A particle in a floor plan of eleven rectangles

· A · ·
B C D E
F G H I
J · K ·

The columns are 1, 1, 1 and 1 wide, and the rows, from the top, 1, 1, 2 and 4 high. Bound the lowest eigenvalue λ of the continuum −∇² in the lettered region, with ψ = 0 on its walls. How much does λ rise when one rectangle is removed?

Bounds, including those on each rise, are rounded outwards (lower ones down, upper ones up). Gaps and rises come from the printed bounds.

Enlarging the region lowers λ, so the enclosing 4×8 box gives λ ≥ π²(1/16 + 1/64) ≥ 0.7710. Rounding it into a disc of the same area 21 also lowers it (Faber–Krahn), so λ ≥ 2.4048²π/21 ≥ 0.8651. Along a wall-to-wall chord of length ℓ, the kinetic energy is at least π²/ℓ² per unit probability. Summed over the axis-parallel chords through a point, 1/ℓ² is 1/49 + 1/16 = 65/784 in B, D, F and H; 1/16 + 1/16 = 1/8 in C and G; 1/16 + 1/9 = 25/144 in E and I; 1/49 + 1 = 50/49 in J and K; 1/16 + 1 = 17/16 in A. So λ ≥ 65π²/784 ≥ 0.8182.

The inscribed 4×3 rectangle BCDEFGHI gives λ ≤ 25π²/144 ≤ 1.714. A better trial state mixes the normalized ground states of four rectangles, each extended by zero: u₁ on BCDEFGHI (4×3, level 1.714), u₂ on BFJ (1×7, level 10.08), u₃ on DHK (1×7, level 10.08) and u₄ on ACG (1×4, level 10.49). Where they overlap, (∫uᵢuⱼ, ∫∇uᵢ·∇uⱼ) is (0.119, 0.0978) for u₁u₂; (0.288, 0.237) for u₁u₃; (0.516, 0.638) for u₁u₄. These are rounded to the safe side, and ψ = 50u₁ + u₂ + 2u₃ + u₄ has ∫ψ² ≥ 2627.1 and ∫|∇ψ|² ≤ 4466.87, so λ ≤ 1.701.

Hersch's method gives each shared edge its own number p, and adds p∫ψ² over that edge to the energy on one side and −p∫ψ² on the other, which changes nothing in total. Each rectangle then separates into intervals with these Robin coefficients at their ends (∞ at walls), and λ is at least the lowest rectangle's level. The table gives each interval's two coefficients and its ground state, with rounded constants and coordinates measured within the rectangle, and adds up the exact levels, each rounded down.

rectangle | x ends: ground state | y ends: ground state | level ≥
A | (∞, ∞): sin(πx) | (−2.9, ∞): sinh(2.88(1−y)) | 9.869 − 8.306 = 1.563
B | (∞, −1.04): sinh(0.348x) | (−0.37, ∞): sin(1.29(1−y)) | −0.121 + 1.668 = 1.547
C | (1.04, 0.3): cos(1.06x − 0.78) | (−0.54, 2.9): sin(0.662(1−y) + 0.22) | 1.113 + 0.438 = 1.551
D | (−0.3, 0.74): sin(0.436(1−x) + 0.53) | (−0.5, ∞): sin(1.17(1−y)) | 0.189 + 1.358 = 1.547
E | (−0.74, ∞): sin(0.861(1−x)) | (−0.71, ∞): sin(0.906(1−y)) | 0.740 + 0.821 = 1.561
F | (∞, −0.71): sin(0.906x) | (2.88, 0.37): sin(0.848y + 0.29) | 0.821 + 0.719 = 1.540
G | (0.71, −0.07): cos(0.695x − 0.80) | (∞, 0.54): sin(1.03y) | 0.483 + 1.055 = 1.538
H | (0.07, 0.87): cos(0.867x − 0.081) | (2.88, 0.5): sin(0.891y + 0.30) | 0.752 + 0.793 = 1.545
I | (−0.87, ∞): sin(0.616(1−x)) | (∞, 0.71): sin(1.08y) | 0.380 + 1.159 = 1.539
J | (∞, ∞): sin(πx) | (∞, −2.88): sinh(2.88y) | 9.869 − 8.295 = 1.574
K | (∞, ∞): sin(πx) | (∞, −2.88): sinh(2.88y) | 9.869 − 8.295 = 1.574

Hence λ ≥ 1.538, set by G. Subdividing tightens this. Each row below uses the optimal p on its grid for the lower bound, and Rayleigh–Ritz with piecewise biquadratic functions for the upper one. Graded parts grow as 1:3:5:… from both ends.

parts per side | numbers p | functions | lower | upper | gap/upper | time
1 | 13 | 27 | 1.544 | 1.640 | 5.9% | 5 ms
2 equal | 70 | 141 | 1.559 | 1.617 | 3.6% | 10 ms
4 equal | 316 | 633 | 1.579 | 1.608 | 1.8% | 30 ms
8 equal | 1336 | 2673 | 1.591 | 1.605 | 0.87% | 0.1 s
8 graded | 1336 | 2673 | 1.5973 | 1.6030 | 0.36% | 0.2 s
16 graded | 5488 | 10977 | 1.6009 | 1.6027 | 0.11% | 0.4 s

The certificate's 1.538 closes 91% of the gap between Faber–Krahn's 0.8651 and the upper bound 1.6027.

Removing a rectangle can only raise λ. The same method encloses the new level, here for seven of the rectangles, favouring the well-occupied ones, beside the (uncertified) probability that each held before. Rises are measured from [1.6009, 1.6027].

removed | probability | lower | upper | rise
C, which cuts off A | 9.3% | 2.376 | 2.386 | 48% to 50%
D | 7.7% | 2.379 | 2.389 | 48% to 50%
E | 1.6% | 1.814 | 1.820 | 13% to 14%
G | 32% | 3.413 | 3.418 | 112% to 114%
H, which cuts off K | 33% | 3.311 | 3.318 | 106% to 108%
I | 7.0% | 2.046 | 2.050 | 27% to 29%
J | <0.1% | 1.609 | 1.612 | 0.39% to 0.70%